Ground-state bootstrap of a pair of quartic oscillators

On the whole of ℝ², with ħ = 1, H = ½(p_x² + p_y²) + V and
  V = 0.1(x⁴ + y⁴) + 0.5(x² − y²)².
Bound the ground energy E₀ on both sides.

Bounds, including derived ones, are rounded outwards (lower ones down, upper ones up). Widths, growth factors and percentages come from the printed numbers, and keep two significant digits.

Expanded, V = 0.6x⁴ − x²y² + 0.6y⁴. The ground state is invariant under y → −y, x → −x and (x, y) → (y, x). The partial derivatives of V are
  V_x = 2.4x³ − 2xy²
  V_y = −2x²y + 2.4y³
Stationarity, ⟨[H, O]⟩ = 0, gives
  O = xp_x: ⟨p_x²⟩ = 2.4⟨x⁴⟩ − 2⟨x²y²⟩
So E₀ = ⟨ε⟩, with ε = 1.8x⁴ − 3x²y² + 1.8y⁴.

Every state has ⟨O†O⟩ ≥ 0, and the ground state also has ⟨O†[H, O]⟩ ≥ 0, as O cannot lower its energy. For O = ∂_x + W, with a polynomial W, these are ⟨P⟩ ≥ 0 and ⟨N⟩ ≥ 0, where
  P = xV_x + W² − W_x, N = ½V_xx − 2WV_x + 0.5|∇W|², and likewise in the other variables.

From below:
  O = ∂_x + 0.6x: P₁ = 2.4x⁴ − 2x²y² + 0.36x² − 0.6
  O = ∂_y + 0.6y: P₂ = −2x²y² + 2.4y⁴ + 0.36y² − 0.6
  ε − 0.5P₁ − 0.5P₂ = 0.6x⁴ − x²y² + 0.6y⁴ − 0.18x² − 0.18y² + 0.6
This equals 0.42 + vᵀGv, where the positive pivots of G's Gaussian elimination show that it is a sum of squares:
  v = (y², x², 1), G = [0.6, −0.5, −0.09; −0.5, 0.6, −0.09; −0.09, −0.09, 0.18], pivots ≈ 0.60, 0.18, 0.018
Hence E₀ ≥ 0.42.

From above:
  O = ∂_x + 3.2x: N₃ = −15.36x⁴ + 12.8x²y² + 3.6x² − y² + 5.12
  O = ∂_y + 3.2y: N₄ = 12.8x²y² − 15.36y⁴ − x² + 3.6y² + 5.12
  −ε − 0.2N₃ − 0.2N₄ = 1.272x⁴ − 2.12x²y² + 1.272y⁴ − 0.52x² − 0.52y² − 2.048
This equals −2.74 + vᵀGv:
  v = (y², x², 1), G = [1.272, −1.06, −0.26; −1.06, 1.272, −0.26; −0.26, −0.26, 0.692], pivots ≈ 1.3, 0.39, 0.054
Hence E₀ ≤ 2.74.

From below:
  O = ∂_x + 0.82x + 0.48x³ − 0.44xy²: P₅ = 0.2304x⁶ − 0.4224x⁴y² + 0.1936x²y⁴ + 3.1872x⁴ − 2.7216x²y² − 0.7676x² + 0.44y² − 0.82
  O = ∂_x + 0.76x + 0.5x³ − 0.38xy²: N₆ = −2.4x⁶ + 3.824x⁴y² − 1.52x²y⁴ − 2.523x⁴ + 2.7588x²y² + 0.0722y⁴ + 4.74x² − 1.2888y² + 0.2888
  O = ∂_y + 0.82y − 0.44x²y + 0.48y³: P₇ = 0.1936x⁴y² − 0.4224x²y⁴ + 0.2304y⁶ − 2.7216x²y² + 3.1872y⁴ + 0.44x² − 0.7676y² − 0.82
  O = ∂_y + 0.76y − 0.38x²y + 0.5y³: N₈ = −1.52x⁴y² + 3.824x²y⁴ − 2.4y⁶ + 0.0722x⁴ + 2.7588x²y² − 2.523y⁴ − 1.2888x² + 4.74y² + 0.2888
  ε − 0.61P₅ − 0.059N₆ − 0.61P₇ − 0.059N₈ = 0.001056x⁶ + 0.003632x⁴y² + 0.003632x²y⁴ + 0.001056y⁶ + 0.0004052x⁴ − 0.0051864x²y² + 0.0004052y⁴ − 0.0037848x² − 0.0037848y² + 0.9663216
This equals 0.9615 + Σ vᵀGv:
  v = (y², x², 1), G = [0.0044052, 0.0012068, −0.0039424; 0.0012068, 0.0019452, −0.0022124; −0.0039424, −0.0022124, 0.0048216], pivots ≈ 0.0044, 0.0016, 5.0×10⁻⁴
  v = (x³, x), G = [0.001056, −0.00077; −0.00077, 0.00064], pivots ≈ 0.0011, 7.9×10⁻⁵
  v = (y³, x²y, y), G = [0.001056, 0.001816, −0.002; 0.001816, 0.003632, −0.0038; −0.002, −0.0038, 0.0041], pivots ≈ 0.0011, 5.1×10⁻⁴, 5.7×10⁻⁵
Hence E₀ ≥ 0.9615.

Give weight 1 to x and y and weight 2 to each momentum. Both conditions, for all O up to a total weight, and stationarity, for products of two such O, form a semidefinite program in the moments. Its least and greatest ⟨H⟩ bound E₀, and its duals are checked exactly. The width between the bounds is relative to the zero-point energy, E₀ − min V ≈ 0.980.

constraints | free moments | lower | upper | width | seconds
⟨V⟩ with position moments only | 3 | 0 | none | — | 0.02
weight 2, without ⟨O†[H, O]⟩ ≥ 0 | 3 | 0.438 | none | — | 0.02
weight 2 (8 operators) | 3 | 0.438 | 2.425 | 2.0 | 0.05
weight 3 (16 operators) | 6 | 0.9718 | 1.078 | 0.11 | 0.06
weight 4 (30 operators) | 10 | 0.98021 | 0.9838 | 0.0037 | 0.1
weight 5 (50 operators) | 15 | 0.9804372 | 0.980451 | 1.4×10⁻⁵ | 0.2
weight 6 (80 operators) | 21 | 0.980438868 | 0.98043907 | 2.1×10⁻⁷ | 0.3

Trial states give E₀ ≤ 0.994 (Hartree product) and E₀ ≤ 0.980438895 (44 oscillator states a variable). The bootstrap's upper bound passes the first at weight 4.

With constraints left out at weight 4, each bound's distance from the opposite end of the best interval, [0.980438868, 0.980438895], grows by the factor in brackets:

restriction | lower | upper
momenta appear in no product | 0.964 (×72) | 2.425 (×430)
no O above weight 2 mixes variables | 0.966 (×63) | 1.062 (×24)
⟨O†O⟩ only without momenta | 0.620 (×1600) | 1.242 (×78)
⟨O†[H, O]⟩ ≥ 0 only to weight 3, stationarity kept | 0.9718 (×38) | 1.078 (×29)
⟨O†O⟩ only to weight 3 | 0.9731 (×32) | 1.027 (×14)

The same constraints bound other means. The further columns are uncertified.

mean of | certified at weight 4 | a loose optimum at weight 2, without ⟨O†[H, O]⟩ ≥ 0 | Hartree product state
x² | [0.4042, 0.4092] | 0.8550 | 0.39
x²y² | [0.1960, 0.2004] | 0.73 | 0.16
x⁴ | [0.4362, 0.4397] | 0.7310 | 0.41
p_x² | [0.6534, 0.6559] | 0.29 | 0.66

The loose optimum has ⟨x⁴⟩/⟨x²⟩² = 1.00, as if |x| took a single value, while the true ratio is in [2.605, 2.692]. The variance of x is at least 0.404, so the dipole sum rule makes its polarizability at least 4 × 0.404² ≥ 0.652. A Gaussian with variances 0.36 and 0.36 gives E₀ ≤ 1.0315, above the best upper bound by 5.2% of the zero-point energy.